The best order of 6 unequal inverse-square repellers in a linear harmonic trap

6 classical particles move on the x axis: 4 of kind A (charge q = 1, trap energy 0.5x²) and 2 of kind B (charge q = 4, trap energy 2x² − 2x). A pair at distance r adds qq′/r². Find the order in the ground state, and enclose its energy E₀.

Bounds, including the cost of other orders, are rounded outwards (lower ones down, upper ones up), and the closest rival's energy down and its slack up. Percentages come from the printed bounds.

In a fixed order each pair energy is convex in x′ − x, so it lies above its tangent at trial positions, a constant force 2qq′/r³. The particles then decouple. With G the net force on one from the others and the linear term, minimizing kx²/2 − Gx, where k = q, gives E ≥ E_trial − Σ (kx − G)²/(2k) for that whole order. Take AAAABB at −3.14, −2.2, −1.38, −0.6, 0.56, 2.27. For each later particle, a row gives the distance, the pair energy and the force on that particle.
A₁ | 0.94, 1.1317, 2.408 | 1.76, 0.3228, 0.367 | 2.54, 0.155, 0.122 | 3.7, 0.2922, 0.158 | 5.41, 0.1367, 0.051
A₂ | 0.82, 1.4872, 3.627 | 1.6, 0.3906, 0.488 | 2.76, 0.5251, 0.381 | 4.47, 0.2002, 0.09
A₃ | 0.78, 1.6437, 4.215 | 1.94, 1.0628, 1.096 | 3.65, 0.3002, 0.165
A₄ | 1.16, 2.9727, 5.125 | 2.87, 0.4856, 0.338
B₅ | 1.71, 5.4718, 6.4
particle | G | kx | slack
A₁ | −3.106 | −3.14 | 0.00058
A₂ | −2.178 | −2.2 | 0.00024
A₃ | −1.482 | −1.38 | 0.0052
A₄ | −0.638 | −0.6 | 0.00072
B₅ | 2.36 | 2.24 | 0.0018
B₆ | 9.044 | 9.08 | 0.00016
The rows' pair energies sum to 2.0384 + 2.6031 + 3.0067 + 3.4583 + 5.4718, and the trap adds 13.7550. The minimum for AAAABB is therefore in [30.3246, 30.3333].

trial for AAAABB | lower | upper | gap/E₀
equal spacing 1.1 from −3.45, matched to the equilibrium | −68 | 37 | 346%
equilibrium rounded to 0.1 | 29.98 | 30.37 | 1.3%
equilibrium rounded to 0.01 | 30.3246 | 30.3333 | 0.029%
equilibrium rounded to 0.001 | 30.332789 | 30.332835 | 0.00015%

The closest rival, AAABBA, taken at −2.98, −2.02, −1.17, 0.05, 1.71, 3.13, has the unbalanced forces 0.008, −0.047, −0.002, 0.126, −0.072, −0.014, so it can't go below its energy less its slack, 30.509 − 0.004 = 30.505. Certifying all 15 orders at their equilibria, in interval arithmetic, took 0.04 s.
rank | order | spacings | E, at least
1 | AAAABB | 0.94, 0.82, 0.78, 1.16, 1.71 | 30.332831
2 | AAABBA | 0.96, 0.85, 1.22, 1.65, 1.42 | 30.509
3 | AAABAB | 0.95, 0.85, 1.21, 1.14, 1.21 | 30.997
4 | AABABA | 0.99, 1.31, 1.13, 1.17, 1.41 | 31.73
5 | AABBAA | 1.00, 1.33, 1.63, 1.22, 0.94 | 31.97
6 | AABAAB | 0.99, 1.30, 1.08, 0.74, 1.17 | 32.61
7 | ABABAA | 1.52, 1.13, 1.14, 1.21, 0.94 | 33.85
8 | ABAABA | 1.50, 1.09, 0.73, 1.13, 1.40 | 34.00
9 | ABBAAA | 1.54, 1.62, 1.12, 0.80, 0.91 | 34.68
10 | ABAAAB | 1.49, 1.07, 0.71, 0.72, 1.15 | 35.05
11 | BAABAA | 1.11, 0.73, 1.10, 1.20, 0.93 | 36.92
12 | BAAABA | 1.08, 0.71, 0.71, 1.10, 1.39 | 37.24
13 | BABAAA | 1.15, 1.14, 1.11, 0.80, 0.91 | 37.35
14 | BAAAAB | 1.07, 0.69, 0.68, 0.71, 1.13 | 38.39
15 | BBAAAA | 1.64, 1.06, 0.73, 0.77, 0.90 | 38.71
The first equilibrium's energy is at most 30.332832. So 30.332831 ≤ E₀ ≤ 30.332832, and the ground state is AAAABB. Any other order costs at least 0.17 more, about 0.56% of E₀.